Temple–Kato bounds from the top down for a particle on the 4-sphere

(a) A particle on the unit 4-sphere has H = −∇² + V with V = 9 cos²θ − (1/4) cos³θ (ħ²/2m = 1), where θ is the angle from a pole. E₀ < E₁ < … are its levels among functions of θ alone. Starting from a crude lower bound on E₂, enclose E₁ and then E₀.
(b) As in (a), with V = 9 cos²θ − 2 cos³θ.
(c) As in (a), with V = 9 cos²θ − 9 cos³θ.

Bounds are rounded outwards (lower ones down, upper ones up), and energy variances are rounded up. Gaps and percentages come from the rounded numbers as printed.

(a) Here ∇²ψ = ψ″ + 3ψ′ cot θ, with weight sin³θ. With c = cos θ ∈ [−1, 1], V = 9c² − c³/4.

Without V, level n is n(n + 3). Since
  V = 9c² − c³/4 = c²(9 − c/4) ≥ 0
min–max gives E₂ ≥ 10.

Write η for a state's mean energy and σ² for its variance. For χ = c, (H − 8)χ = −c⁴/4 + 9c³ − 4c. Averaging over the normalized measure, ⟨cⁿ⁺²⟩/⟨cⁿ⟩ = (n + 1)/(n + 5) and odd moments vanish, so ⟨c²⟩ = 1/5, ⟨c⁴⟩ = 3/35, ⟨c⁶⟩ = 1/21 and ⟨c⁸⟩ = 1/33. Then
  ‖χ‖² = ⟨c²⟩ = 1/5
  (χ, (H − 8)χ) = ⟨−c⁵/4 + 9c⁴ − 4c²⟩ = 27/35 − 4/5 = −1/35
  ‖(H − 8)χ‖² = ⟨c⁸/16 − 9c⁷/2 + 81c⁶ + 2c⁵ − 72c⁴ + 16c²⟩ = 1/528 + 27/7 − 216/35 + 16/5 = 16403/18480
so η₁ = 8 + (−1/35)/(1/5) = 55/7 and σ₁² = (16403/18480)/(1/5) − (1/7)² < 4.42. As (H − E₁)(H − 10) ≥ 0, E₁ ≥ 55/7 − 4.42/(10 − 55/7) = 30421/5250 > 5.7944.

Now E₁ ≥ 17/3 serves in Temple's inequality for the lowest level. For ψ = 1 − 2c²/3, (H − 2)ψ = c⁵/6 − 6c⁴ − c³/4 + 11c²/3 − 2/3. With ⟨c¹⁰⟩ = 3/143 as well,
  ‖ψ‖² = ⟨4c⁴/9 − 4c²/3 + 1⟩ = 4/105 − 4/15 + 1 = 27/35
  (ψ, (H − 2)ψ) = ⟨−c⁷/9 + 4c⁶ + c⁵/3 − 76c⁴/9 − c³/4 + 37c²/9 − 2/3⟩ = 4/21 − 76/105 + 37/45 − 2/3 = −17/45
  ‖(H − 2)ψ‖² = ⟨c¹⁰/36 − 2c⁹ + 431c⁸/12 + 38c⁷/9 − 703c⁶/16 − 37c⁵/18 + 193c⁴/9 + c³/3 − 44c²/9 + 4/9⟩ = 1/1716 + 431/396 − 703/336 + 193/105 − 44/45 + 4/9 = 31039/102960
so η = 2 + (−17/45)/(27/35) = 367/243 and σ² = (31039/102960)/(27/35) − (119/243)² < 0.151. Thus E₀ ≥ 367/243 − 0.151/(17/3 − 367/243) > 1.4739.

Since E₀ ≤ 367/243, also (H − 367/243)(H − E₁) ≥ 0, and χ gives Kato's E₁ ≤ 55/7 + 4.42/(55/7 − 367/243) < 8.5536.

So 1.4739 ≤ E₀ ≤ 1.5103, a gap of 2.4% of the zero-point energy. Numerically (uncertified) E₀ ≈ 1.50460. On the same scale the lower bound misses it by 2.0%, and the upper by 0.38%. The interval 5.7944 ≤ E₁ ≤ 8.5536, around the numerical 7.55542, is 46% of the numerical spacing.

(b) With c = cos θ ∈ [−1, 1], V = 9c² − 2c³.

Without V, level n is n(n + 3). Since
  V = 9c² − 2c³ = c²(9 − 2c) ≥ 0
min–max gives E₂ ≥ 10.

For χ = c, (H − 8)χ = −2c⁴ + 9c³ − 4c. Averaging over the normalized measure, ⟨cⁿ⁺²⟩/⟨cⁿ⟩ = (n + 1)/(n + 5) and odd moments vanish, so ⟨c²⟩ = 1/5, ⟨c⁴⟩ = 3/35, ⟨c⁶⟩ = 1/21 and ⟨c⁸⟩ = 1/33. Then
  ‖χ‖² = ⟨c²⟩ = 1/5
  (χ, (H − 8)χ) = ⟨−2c⁵ + 9c⁴ − 4c²⟩ = 27/35 − 4/5 = −1/35
  ‖(H − 8)χ‖² = ⟨4c⁸ − 36c⁷ + 81c⁶ + 16c⁵ − 72c⁴ + 16c²⟩ = 4/33 + 27/7 − 216/35 + 16/5 = 1163/1155
so η₁ = 8 + (−1/35)/(1/5) = 55/7 and σ₁² = (1163/1155)/(1/5) − (1/7)² = 8108/1617. As (H − E₁)(H − 10) ≥ 0, E₁ ≥ 55/7 − (8108/1617)/(10 − 55/7) = 2731/495 > 5.5171.

Now E₁ ≥ 11/2 serves in Temple's inequality for the lowest level. For ψ = 1 + c/10 − 3c²/5, (H − 1)ψ = 6c⁵/5 − 28c⁴/5 − 11c³/10 + 18c²/5 + 3c/10 + 1/5. With ⟨c¹⁰⟩ = 3/143 as well,
  ‖ψ‖² = ⟨9c⁴/25 − 3c³/25 − 119c²/100 + c/5 + 1⟩ = 27/875 − 119/500 + 1 = 111/140
  (ψ, (H − 1)ψ) = ⟨−18c⁷/25 + 87c⁶/25 + 13c⁵/10 − 787c⁴/100 − 23c³/25 + 351c²/100 + 8c/25 + 1/5⟩ = 29/175 − 2361/3500 + 351/500 + 1/5 = 344/875
  ‖(H − 1)ψ‖² = ⟨36c¹⁰/25 − 336c⁹/25 + 718c⁸/25 + 524c⁷/25 − 3839c⁶/100 − 54c⁵/5 + 503c⁴/50 + 43c³/25 + 153c²/100 + 3c/25 + 1/25⟩ = 108/3575 + 718/825 − 3839/2100 + 1509/1750 + 153/500 + 1/25 = 3193/11375
so η = 1 + (344/875)/(111/140) = 4151/2775 and σ² = (3193/11375)/(111/140) − (1376/2775)² < 0.109. Thus E₀ ≥ 4151/2775 − 0.109/(11/2 − 4151/2775) > 1.4686.

Since E₀ ≤ 4151/2775, also (H − 4151/2775)(H − E₁) ≥ 0, and χ gives Kato's E₁ ≤ 55/7 + (8108/1617)/(55/7 − 4151/2775) < 8.6454.

So 1.4686 ≤ E₀ ≤ 1.4959, a gap of 1.8% of the zero-point energy. Numerically (uncertified) E₀ ≈ 1.49196. On the same scale the lower bound misses it by 1.6%, and the upper by 0.26%. The interval 5.5171 ≤ E₁ ≤ 8.6454, around the numerical 7.51891, is 52% of the numerical spacing.

(c) With c = cos θ ∈ [−1, 1], V = 9c² − 9c³.

Without V, level n is n(n + 3). Since
  V = 9c² − 9c³ = 9c²(1 − c) ≥ 0
min–max gives E₂ ≥ 10.

For χ = −1/3 + c + c², (H − 7)χ = −9c⁵ + 12c³ − 3c + 1/3. Averaging over the normalized measure, ⟨cⁿ⁺²⟩/⟨cⁿ⟩ = (n + 1)/(n + 5) and odd moments vanish, so ⟨c²⟩ = 1/5, ⟨c⁴⟩ = 3/35, ⟨c⁶⟩ = 1/21, ⟨c⁸⟩ = 1/33 and ⟨c¹⁰⟩ = 3/143. Then
  ‖χ‖² = ⟨c⁴ + 2c³ + c²/3 − 2c/3 + 1/9⟩ = 3/35 + 1/15 + 1/9 = 83/315
  (χ, (H − 7)χ) = ⟨−9c⁷ − 9c⁶ + 15c⁵ + 12c⁴ − 7c³ − 8c²/3 + 4c/3 − 1/9⟩ = −3/7 + 36/35 − 8/15 − 1/9 = −2/45
  ‖(H − 7)χ‖² = ⟨81c¹⁰ − 216c⁸ + 198c⁶ − 6c⁵ − 72c⁴ + 8c³ + 9c² − 2c + 1/9⟩ = 243/143 − 72/11 + 66/7 − 216/35 + 9/5 + 1/9 = 1319/4095
so η₁ = 7 + (−2/45)/(83/315) = 567/83 and σ₁² = (1319/4095)/(83/315) − (14/83)² < 1.2. As (H − E₁)(H − 10) ≥ 0, E₁ ≥ 567/83 − 1.2/(10 − 567/83) > 6.452.

Now E₁ ≥ 19/3 serves in Temple's inequality for the lowest level. For ψ = 1 + 2c/5 − 2c²/5, (H − 1)ψ = 18c⁵/5 − 36c⁴/5 − 27c³/5 + 27c²/5 + 6c/5 − 1/5. With the same moments,
  ‖ψ‖² = ⟨4c⁴/25 − 8c³/25 − 16c²/25 + 4c/5 + 1⟩ = 12/875 − 16/125 + 1 = 31/35
  (ψ, (H − 1)ψ) = ⟨−36c⁷/25 + 108c⁶/25 + 72c⁵/25 − 288c⁴/25 − 93c³/25 + 149c²/25 + 28c/25 − 1/5⟩ = 36/175 − 864/875 + 149/125 − 1/5 = 184/875
  ‖(H − 1)ψ‖² = ⟨324c¹⁰/25 − 1296c⁹/25 + 324c⁸/25 + 2916c⁷/25 − 999c⁶/25 − 1926c⁵/25 + 477c⁴/25 + 378c³/25 − 18c²/25 − 12c/25 + 1/25⟩ = 972/3575 + 108/275 − 333/175 + 1431/875 − 18/125 + 1/25 = 667/2275
so η = 1 + (184/875)/(31/35) = 959/775 and σ² = (667/2275)/(31/35) − (184/775)² < 0.275. Thus E₀ ≥ 959/775 − 0.275/(19/3 − 959/775) > 1.183.

Since E₀ ≤ 959/775, also (H − 959/775)(H − E₁) ≥ 0, and χ gives Kato's E₁ ≤ 567/83 + 1.2/(567/83 − 959/775) < 7.046.

So 1.183 ≤ E₀ ≤ 1.238, a gap of 4.5% of the zero-point energy. Numerically (uncertified) E₀ ≈ 1.2244. On the same scale the lower bound misses it by 3.4%, and the upper by 1.1%. The interval 6.452 ≤ E₁ ≤ 7.046, around the numerical 6.8429, is 11% of the numerical spacing. Note that η₁ ≈ 6.8313 lies below E₁, so it is no upper bound.